Free energy of the spin-½ XXZ model on the stacked square–octagon lattice with two types of bond at T = 6

The infinite stacked square–octagon lattice has sites A, B, C and D in each cell (x,y,z). With a bare letter meaning cell 0, the bonds of type 1 are the translates of A–A(0,0,1), A–B, A–C, B–B(0,0,1), B–D, C–C(0,0,1), C–D and D–D(0,0,1); those of type 2 are the translates of A–D(0,−1,0) and B–C(−1,0,0). Each site has Pauli matrices X, Y, Z, and H is the sum of XᵢXⱼ + YᵢYⱼ + 2 ZᵢZⱼ over bonds of type 1 and (1/2) XᵢXⱼ + (1/2) YᵢYⱼ + ZᵢZⱼ over bonds of type 2. Bound f = −T ln tr e^(−H/T) per site.

Bounds are rounded outwards (lower ones down, upper ones up). Gaps and their scale Δ come from the printed numbers, and Δ is rounded up.

Cover the lattice with copies of a tile of N sites. The product of their Gibbs states gives Nf ≤ −T ln tr e^(−H_tile/T) + ⟨cut bonds⟩ (Gibbs–Bogoliubov).

The tile 1 = A, 2 = B, 3 = C, 4 = D has these levels, with Sᶻ = ΣZᵢ/2.
Sᶻ = 0: on ↑↑↓↓, ↑↓↑↓, ↑↓↓↑, ↓↑↑↓, ↓↑↓↑, ↓↓↑↑, [0, 0, 2, 2, 0, 0; 0, 0, 2, 2, 0, 0; 2, 2, −8, 0, 2, 2; 2, 2, 0, −8, 2, 2; 0, 0, 2, 2, 0, 0; 0, 0, 2, 2, 0, 0] gives −4 − 4√3, −8, 0 (×3), −4 + 4√3
Sᶻ = ±1: on ↑↑↑↓, ↑↑↓↑, ↑↓↑↑, ↓↑↑↑, [0, 2, 2, 0; 2, 0, 0, 2; 2, 0, 0, 2; 0, 2, 2, 0] gives −4, 0 (×2), 4
Sᶻ = ±2: 8
The trace is e^(1.82137) + e^(4/3) + 2e^(2/3) + 7 + e^(−0.4880) + 2e^(−2/3) + 2e^(−4/3) ≈ 23.037, and the cut bonds average zero, so f ≤ −4.7056.

These are the bounds from the tiles found to keep the most squared coupling, with times that leave out that search.
N | bonds kept | f ≤ | time
4 | 4 of 10 | −4.7056 | <0.01 s
8 | 12 of 20 | −4.9910 | 0.01 s
12 | 20 of 30 | −5.0840 | 1 s

Now order the sites by z, then y, then x, then letter. Give each a shield, a few earlier sites, and let h be its bonds to earlier sites. By strong subadditivity, f is at least the mean over sites of ⟨h⟩ − T[S(site and shield) − S(shield)]. Each term alone is at least −T ln λmax(R), where R is e^(−h/T) traced over the site.
A has the earlier neighbours D(0,−1,0), A(0,0,−1), and R has eigenvalues 2.050, 2.184, 2.357 (×2). Its shield then grows by C(0,0,−1), B(0,0,−1), C(−1,0,0).
B has the earlier neighbours A, C(−1,0,0), B(0,0,−1), and R has eigenvalues 2.044 (×2), 2.274 (×2), 2.497 (×2), 2.949 (×2). Its shield then grows by D(0,0,−1), C(0,0,−1).
C has the earlier neighbours A, C(0,0,−1), and R has eigenvalues 2.000, 2.287, 2.640 (×2). Its shield then grows by B, D(0,0,−1), B(1,0,−1).
D has the earlier neighbours C, B, D(0,0,−1), and R has eigenvalues 2.190 (×4), 2.636 (×2), 3.398 (×2). Its shield then grows by A(0,1,−1), C(0,1,−1).
So −(3/2) ln(2.357 × 2.949 × 2.640 × 3.398) gives f ≥ −6.20. The Markov entropy decomposition instead minimizes that mean over density matrices that agree wherever their images under H's symmetries overlap, with shields grown to k sites. Its gap to the best tiling's f ≤ −5.0840 is given relative to Δ = 1.34, the most that the best lower bound lets f lie below −T ln 2.
k | unknown averages | f ≥ | gap/Δ | time
2 | 33 | −5.9665 | 66% | 0.4 s
3 | 59 | −5.6732 | 44% | 0.3 s
4 | 133 | −5.5836 | 37% | 0.6 s
5 | 675 | −5.4950 | 31% | 5 s

These are some uncertified averages in the density matrices that attain those bounds, with a dash where none of them holds the sites.
average | k = 2 | k = 3 | k = 5
⟨XX⟩ on A, A(0,0,1) | −0.161 | −0.191 | −0.184
⟨ZZ⟩ on A, A(0,0,1) | −0.604 | −0.541 | −0.508
⟨XX⟩ on A, B | −0.166 | −0.189 | −0.171
⟨ZZ⟩ on A, B | −0.606 | −0.552 | −0.542
⟨XX⟩ on A, D(0,−1,0) | −0.098 | −0.112 | −0.071
⟨ZZ⟩ on A, D(0,−1,0) | −0.584 | −0.562 | −0.454
⟨ZZ⟩ on A, C(0,0,−1) | 0.867 | 0.540 | 0.422
⟨ZZ⟩ on D(0,−1,0), A(0,0,−1) | 0.890 | 0.681 | 0.452
⟨ZZ⟩ on D(0,−1,0), C(0,0,−1) | – | −0.755 | −0.536

With translations as the only lattice symmetry, k = 4 gives −5.6134. For comparison, the high-temperature series −T ln 2 − (51/8)T⁻¹ − (33/8)T⁻² − (45/64)T⁻³ is no bound. It is set beside the bounds on f here.
T | k = 4 ≥ | tiles ≤ | series
24 | −16.924 | −16.849 | −16.908
12 | −8.938 | −8.757 | −8.878
6 | −5.584 | −5.084 | −5.339
3 | −4.950 | −3.942 | −4.689
3/2 | −5.040 | −3.784 | −7.331